Ising frustrated two-leg ladder, with J₁, J₂, J₃, J₄, J₅ and h

Each cell of an infinite frustrated two-leg ladder has spins a and b, each ±1. A prime marks a spin of the previous cell. The energy is the sum over cells of w = J₁ab + J₂(aa′ + bb′) + J₃(ab′ + ba′) + J₄aba′b′ + J₅(aba′ + abb′ + aa′b′ + ba′b′) − h(a + b). Bound the least energy per cell, E₀, over all sequences, for (J₁, J₂, J₃, J₄, J₅, h) = (2, 3, 1, −2, 1, 5), (1, 1, 2, 2, −2, 2) and (1, −4, 3, −3, 4, 11).

Write a cell (a, b) as U = ++, X = +−, Y = −+ or D = −−. A sequence is a walk v → v′ on 4 states, the last cell, and w(x) is the cost of appending x. For any function u, u(v′) − u(v) telescopes, so E₀ ≥ min [w + u(v′) − u(v)] over all steps. Any cycle's mean cost is an upper bound, and the best u reaches the minimum mean cycle.

For (2, 3, 1, −2, 1, 5), no step is cheaper than appending U to D, so E₀ ≥ 2 − 6 − 2 − 2 − 10 = −18. Let fₖ(v) = min [w + fₖ₋₁(v′)], with f₀ = 0, be the least cost of k steps from v.

v | w(U) | w(X) | w(Y) | w(D) | f₁ | f₂ | f₃ | f₄
U | 2 | −2 | −2 | 2 | −2 | −16 | −18 | −32
X | −8 | 0 | −8 | 16 | −8 | −16 | −24 | −32
Y | −8 | −8 | 0 | 16 | −8 | −16 | −24 | −32
D | −18 | 2 | 2 | 14 | −18 | −20 | −34 | −36

Cutting the walk into free pieces of k steps gives E₀ ≥ min fₖ/k = −18, −10, −34/3, −9. Karp's algorithm finds the cycle (UD), which gives E₀ ≤ −8, leaving gaps of 45%, 9.1%, 15%, 4.5%. Gaps are relative to the full range of the energy per cell, from the minimum to the maximum mean cycle, 22. Take u = min [fₖ + 8k] over k = 0 to 4. Then no excess Δ = w + u(v′) − u(v) + 8 is negative:

v | u | Δ(U) | Δ(X) | Δ(Y) | Δ(D)
U | 0 | 10 | 6 | 6 | 0
X | 0 | 0 | 8 | 0 | 14
Y | 0 | 0 | 0 | 8 | 14
D | −10 | 0 | 20 | 20 | 22

Δ vanishes along D → U → D, which repeats (UD), so E₀ = J₁ − 2J₂ − 2J₃ + J₄ = −8. The only other such cycle, (XY), shares no state with it, so there is no residual entropy. Now vary h ≥ 0 alone. As E₀ is concave, certificates at the crossings and limits (not shown) prove the whole table.

a ground state | E₀ | range
(UD) | −8 | 0 ≤ h ≤ 8
(UX) | −h | 8 ≤ h ≤ 12
(U) | 12 − 2h | h ≥ 12

For (1, 1, 2, 2, −2, 2), no step is cheaper than appending U to D, so E₀ ≥ 1 − 2 − 4 + 2 − 4 = −7.

v | w(U) | w(X) | w(Y) | w(D) | f₁ | f₂ | f₃ | f₄
U | −3 | 1 | 1 | 1 | −3 | −6 | −9 | −14
X | −1 | −1 | 3 | −1 | −1 | −8 | −11 | −16
Y | −1 | 3 | −1 | −1 | −1 | −8 | −11 | −16
D | −7 | −7 | −7 | 21 | −7 | −10 | −15 | −18

So E₀ ≥ min fₖ/k = −7, −5, −5, −9/2. Karp's algorithm finds the cycle (XD), which gives E₀ ≤ −4, leaving gaps of 12%, 4.0%, 4.0%, 2.0%. Gaps are relative to the full range, 25. Take u = min [fₖ + 4k] over k = 0 to 4. Then no excess Δ = w + u(v′) − u(v) + 4 is negative:

v | u | Δ(U) | Δ(X) | Δ(Y) | Δ(D)
U | 0 | 1 | 5 | 5 | 2
X | 0 | 3 | 3 | 7 | 0
Y | 0 | 3 | 7 | 3 | 0
D | −3 | 0 | 0 | 0 | 25

Δ vanishes along D → X → D, which repeats (XD), so E₀ = 2J₅ + h − J₄ = −4. Other cycles, such as (YD), have no excess either. In all, 4 steps on 3 states lie on such cycles. The largest eigenvalue of their adjacency matrix is the root 1.4142 of x² − 2, whose logarithm, 0.347, is the residual entropy per cell. Now vary J₅ alone.

a ground state | E₀ | range
(U) | 5 + 4J₅ | J₅ ≤ −5/2
(XD) | 2J₅ | −5/2 ≤ J₅ ≤ −3/2
(UD) | −3 | −3/2 ≤ J₅ ≤ −1/2
(UX) | −4 − 2J₅ | −1/2 ≤ J₅ ≤ 17/2
(D) | 13 − 4J₅ | J₅ ≥ 17/2

For (1, −4, 3, −3, 4, 11), no step is cheaper than appending U to X, so E₀ ≥ 1 + 3 − 8 − 22 = −26.

v | w(U) | w(X) | w(Y) | w(D) | f₁ | f₂ | f₃ | f₄
U | −10 | −6 | −6 | 22 | −10 | −32 | −50 | −68
X | −26 | −18 | 10 | 34 | −26 | −44 | −62 | −80
Y | −26 | 10 | −18 | 34 | −26 | −44 | −62 | −80
D | −22 | 10 | 10 | 2 | −22 | −32 | −54 | −72

So E₀ ≥ min fₖ/k = −26, −22, −62/3, −20. Karp's algorithm finds the cycle (X), which gives E₀ ≤ −18, leaving gaps of 20%, 10%, 6.7%, 5.0%. Gaps are relative to the full range, 40. Take u = min [fₖ + 18k] over k = 0 to 4. Then no excess Δ = w + u(v′) − u(v) + 18 is negative:

v | u | Δ(U) | Δ(X) | Δ(Y) | Δ(D)
U | 0 | 8 | 4 | 4 | 36
X | −8 | 0 | 0 | 28 | 56
Y | −8 | 0 | 28 | 0 | 56
D | −4 | 0 | 24 | 24 | 20

Δ vanishes along X → X, which repeats (X), so E₀ = 2J₂ + J₄ − J₁ − 2J₃ = −18. The only other such cycle, (Y), shares no state with it, so there is no residual entropy. Now vary J₅ alone.

a ground state | E₀ | range
(U) | 4J₅ − 26 | J₅ ≤ 2
(X) | −18 | 2 ≤ J₅ ≤ 5
(UX) | −8 − 2J₅ | 5 ≤ J₅ ≤ 13
(D) | 18 − 4J₅ | J₅ ≥ 13